Consistent marginals for a spin-½ chain of period two with YXY, YY, ZX and Z terms

Each cell n ∈ ℤ has two spins ½, with Pauli matrices (Xₙ, Yₙ, Zₙ) and (X′ₙ, Y′ₙ, Z′ₙ), and

H = Σₙ [Y′ₙXₙ₊₁Y′ₙ₊₁ + 0.75 Y′ₙYₙ₊₁ − ZₙX′ₙ + 0.5 Zₙ].

Bound the ground-state energy per cell, e, by requiring a cluster's density matrix to look translation invariant.

Gaps and percentages come from the printed, rounded numbers, unless stated otherwise.

On the consecutive sites 1′, 2, 2′, sharing each term equally among its copies gives

K = Y′₁X₂Y′₂ + (3/4) Y′₁Y₂ − Z₂X′₂ + (1/2) Z₂,

whose translates add up to H. The lowest of the 8 levels of K is −2.246902. The lowest is a root of 256λ⁴ − 1440λ² + 745. So e ≥ −2.24691 (bounds are verified and rounded outwards). Averaged over translations, the true state has the same reduced density matrix (marginal) on sites 1′ and on 2′, and minimizing ⟨K⟩ under that condition raises the bound to −2.2063. To see what matters, each row below requires one more operator to have the same mean on all its copies in the cluster. Each was picked for its gain and simplicity, from up to 13 tried at that step.

operator | copies' means in the previous optimal density matrix | e ≥ | part of the full gain so far
X′ₙ | 0.00, −0.45 | −2.2440 | 7%
Z′ₙ | 0.00, −0.33 | −2.2063 | 100%

The multipliers of these conditions add terms that cancel between translates. Rounded, they give the certificate

K′ = Y′₁X₂Y′₂ + 0.75 Y′₁Y₂ − Z₂X′₂ + 0.5 Z₂ + 0.45 X′₁ − 0.45 X′₂ + 0.2 Z′₁ − 0.2 Z′₂.

The lowest of the 8 levels of K′ is −2.2068. So e ≥ −2.2068. The last row's −2.2063 uses the multipliers before rounding, in a separate certificate.

On sites 1…2′, equal shares give −2.1540, and equal marginals on 1, 1′ and on 2, 2′ give −1.9165.

operator | copies' means in the previous optimal density matrix | e ≥ | part of the full gain so far | lost if only this row is dropped (from unrounded values)
ZₙX′ₙ | 0.55, 0.92 | −2.0178 | 57% | 14%
Zₙ | −1.00, −0.71 | −1.9526 | 85% | 23%
Z′ₙ | 0.00, −0.18 | −1.9526 | 85% | 10%
ZₙZ′ₙ | 0.00, −0.20 | −1.9213 | 98% | 6%
X′ₙ | −0.605, −0.664 | −1.9165 | 100% | 2%

Rounded, the multipliers of these conditions give

K″ = Y′₁X₂Y′₂ + 0.75 Y′₁Y₂ − 0.81 Z₁X′₁ − 0.19 Z₂X′₂ + 0.5 Z₂ + 0.34 Z′₁ − 0.34 Z′₂ + 0.27 Z₁Z′₁ − 0.27 Z₂Z′₂ + 0.12 X′₁ − 0.12 X′₂.

The lowest of the 16 levels of K″ is −1.9218. So e ≥ −1.9218. The last row's −1.9165 uses the multipliers before rounding, in a separate certificate.

Matrix-product states of bond dimension χ give e ≤ −1.913892 (χ = 2) and −1.913954 (χ = 4 to 32). The best product state found has −1.500000, so the correlation energy is about 0.413954. The table's three lower bounds impose no condition, equal means for the terms of H, and equal marginals. The gap from the third to −1.913954 is given relative to the correlation energy.

best cluster tried of each length | states | no condition | terms of H | marginals | gap | time
1′, 2, 2′ | 8 | −2.24691 | −2.24691 | −2.2063 | 71% | 0.3 s
1…2′ | 16 | −2.1540 | −1.9526 | −1.9165 | 0.62% | 0.02 s
1′…3′ | 32 | −2.086 | −1.925 | −1.91407 | 0.028% | 0.02 s
1…3′ | 64 | −2.057 | −1.9240 | −1.913995 | 0.0099% | 0.04 s
1′…4′ | 128 | −2.029 | −1.9159 | −1.913956 | 0.00048% | 0.3 s

Hence −1.913956 ≤ e ≤ −1.913954. The lower bound comes from the marginals on sites 1′…4′, by a separate certificate that is not printed. On sites 1′…4′, operators outside H close 99.9% of the gap left at −1.9159.

uncertified mean | optimum on 3 spins | on 7 | trial state
Y′ₙXₙ₊₁Y′ₙ₊₁ | −0.846 | −0.544 | −0.544
Y′ₙYₙ₊₁ | −0.238 | −0.296 | −0.296
ZₙX′ₙ | 0.970 | 0.758 | 0.758
Zₙ | −0.423 | −0.780 | −0.780
X′ₙ | −0.434 | −0.639 | −0.639
Z′ₙ | −0.196 | −0.113 | −0.113

The optimum has entropy 0.32 bits on sites 1′, 2, 2′ but 0.83 on 1′, a drop that no translation-invariant state can have. On 1′…4′ the drop is 0.28 bits.

With coefficient g on O = Zₙ, equal marginals within sites 1′…4′ and freshly optimized trial states with χ ≤ 16 give:

g | e ≥ | e ≤ | product state | gap | ⟨O⟩ at the optimum | in the trial state
0.25 | −1.727268 | −1.727263 | −1.290621 | 0.0011% | −0.708 | −0.708
0.5 | −1.913956 | −1.913954 | −1.500000 | 0.00048% | −0.780 | −0.780
0.75 | −2.115504 | −2.115503 | −1.750000 | 0.00027% | −0.829 | −0.829
1 | −2.327242 | −2.327241 | −2.000000 | 0.00031% | −0.863 | −0.863
1.5 | −2.770646 | −2.770645 | −2.500000 | 0.00037% | −0.906 | −0.906